4 to 11 fermions held together by softened gravity

N identical fermions move in the three-dimensional continuum at zero total momentum, with H = Σpᵢ²/2m + Σv(rᵢⱼ) over all pairs and v(r) = −erf(r)/r. Units are ħ = m = 1. All have the same spin. Bound the bottom E of the spectrum for N = 4, 6, 8 and 11.

Bounds are rounded outwards (lower ones down, upper ones up), with each boson energy in the summary rounded up; error margins can move even an exact value by one in its last digit. Gaps come from the printed numbers.

Pairs. At zero total momentum H is the sum over pairs of ap² + v with a = 2/N (Hall–Post), so an even pair is above that operator's lowest even level, and an odd pair above its lowest odd one (0 if there is none). Here every pair is odd.
Stars. H is also half the sum, over each choice of a central particle, of the others moving independently around it in ap² + v with a = 1/(N − 1) (Lévy-Leblond). They must fill its levels by Pauli's rule. Let Fₙ be the sum of the lowest n states; labels such as 1p count the levels within a partial wave. A spin state with n particles then contributes [(N − n)Fₙ + nFₙ₋₁]/2.
Upper bounds come from determinants of oscillator orbitals, the lowest being exp(−r²/2s), filled in the order x, y, z, xx, xy, xz, yy, …. With Q quanta, their internal kinetic energy is (Q + (3/2)(N − 1))/2s, and their potential energy is a sum of Talmi integrals Iₖ, the means of v in the densities r²ᵏ exp(−r²/2s). As v is concave in r², any tangent α + λr² lies above it, and that solvable problem bounds E from the same side (envelope theory).

N = 4. At a = 1/2 the even and odd levels are at least −0.3312 and −0.1228. So E ≥ 6 × (−0.1228) ≥ −0.737. At a = 1/3 the lowest states are at or above −0.4140 (1s) and −0.1783 (1p ×3), so E ≥ 2 F₃ = 2 × (−0.7706) ≥ −1.542. The determinant has Q = 3 and ⟨H⟩ = 3.75/s + 6I₁. At s = 5.66, I₀, I₁, … ≈ −0.3215, −0.2230, so ⟨H⟩ ≈ 0.663 − 1.338 and E ≤ −0.675. The tangent at r = 6.25 has α ≈ −0.2400 and λ ≈ 0.002048, so E ≤ 6α + 7.5√(8λ) ≤ −0.479.

N = 6. At a = 1/3 the even and odd levels are at least −0.4140 and −0.1783. So E ≥ 15 × (−0.1783) ≥ −2.675. At a = 1/5 the lowest states are at or above −0.5206 (1s), −0.2708 (1p ×3) and −0.1997 (2s), so E ≥ 3 F₅ = 3 × (−1.5327) ≥ −4.599. The determinant has Q = 7 and ⟨H⟩ = 7.25/s + (29/2)I₁ − 5I₂ + (11/2)I₃. At s = 3.83, I₀, I₁, … ≈ −0.38344, −0.27038, −0.21733, −0.18637, so ⟨H⟩ ≈ 1.893 − 3.859 and E ≤ −1.966. The tangent at r = 5.61 has α ≈ −0.2674 and λ ≈ 0.002832, so E ≤ 15α + 14.5√(12λ) ≤ −1.337.

N = 8. At a = 1/4 the even and odd levels are at least −0.4742 and −0.2276. So E ≥ 28 × (−0.2276) ≥ −6.38. At a = 1/7 the lowest states are at or above −0.5886 (1s), −0.3421 (1p ×3), −0.2497 (2s) and −0.1886 (1d ×5), so E ≥ 4 F₇ = 4 × (−2.2418) ≥ −8.97. The determinant has Q = 11 and ⟨H⟩ = 10.75/s + (105/4)I₁ − (25/2)I₂ + (57/4)I₃. At s = 2.63, I₀, I₁, … ≈ −0.4510, −0.3247, −0.2620, −0.2249, so ⟨H⟩ ≈ 4.09 − 8.45 and E ≤ −4.36. The tangent at r = 4.71 has α ≈ −0.3185 and λ ≈ 0.004785, so E ≤ 28α + 21.5√(16λ) ≤ −2.96.

N = 11. At a = 2/11 the even and odd levels are at least −0.5401 and −0.2903. So E ≥ 55 × (−0.2903) ≥ −15.97. At a = 1/10 the lowest states are at or above −0.6565 (1s), −0.4220 (1p ×3), −0.3110 (2s) and −0.2561 (1d ×5), so E ≥ 5.5 F₁₀ = 5.5 × (−3.5140) ≥ −19.33. The determinant has Q = 18 and ⟨H⟩ = 16.5/s + (3267/64)I₁ − (291/8)I₂ + (1547/32)I₃ − (63/4)I₄ + (495/64)I₅. At s = 1.81, I₀, I₁, … ≈ −0.5250, −0.3879, −0.3152, −0.2709, −0.2410, −0.2191, so ⟨H⟩ ≈ 9.12 − 19.33 and E ≤ −10.21. The tangent at r = 3.96 has α ≈ −0.3788 and λ ≈ 0.008052, so E ≤ 55α + 33√(22λ) ≤ −6.94.

Summary. The first bound puts every pair in the even level. The gap is between the best lower bound and the upper one, relative to the size of the lower bound.
N | no Pauli rule | parity | stars | upper bound | gap
4 | −1.988 | −0.737 | −1.542 | −0.675 | 8.4% (parity)
6 | −6.210 | −2.675 | −4.599 | −1.966 | 27% (parity)
8 | −13.28 | −6.38 | −8.97 | −4.36 | 32% (parity)
11 | −29.71 | −15.97 | −19.33 | −10.21 | 36% (parity)
Subtracting the energy of a Gaussian state of as many bosons proves that antisymmetry costs at least −0.737 + 1.906 = 1.169 for N = 4, −2.675 + 6.056 = 3.381 for N = 6, −6.38 + 13.05 = 6.67 for N = 8 and −15.97 + 29.38 = 13.41 for N = 11.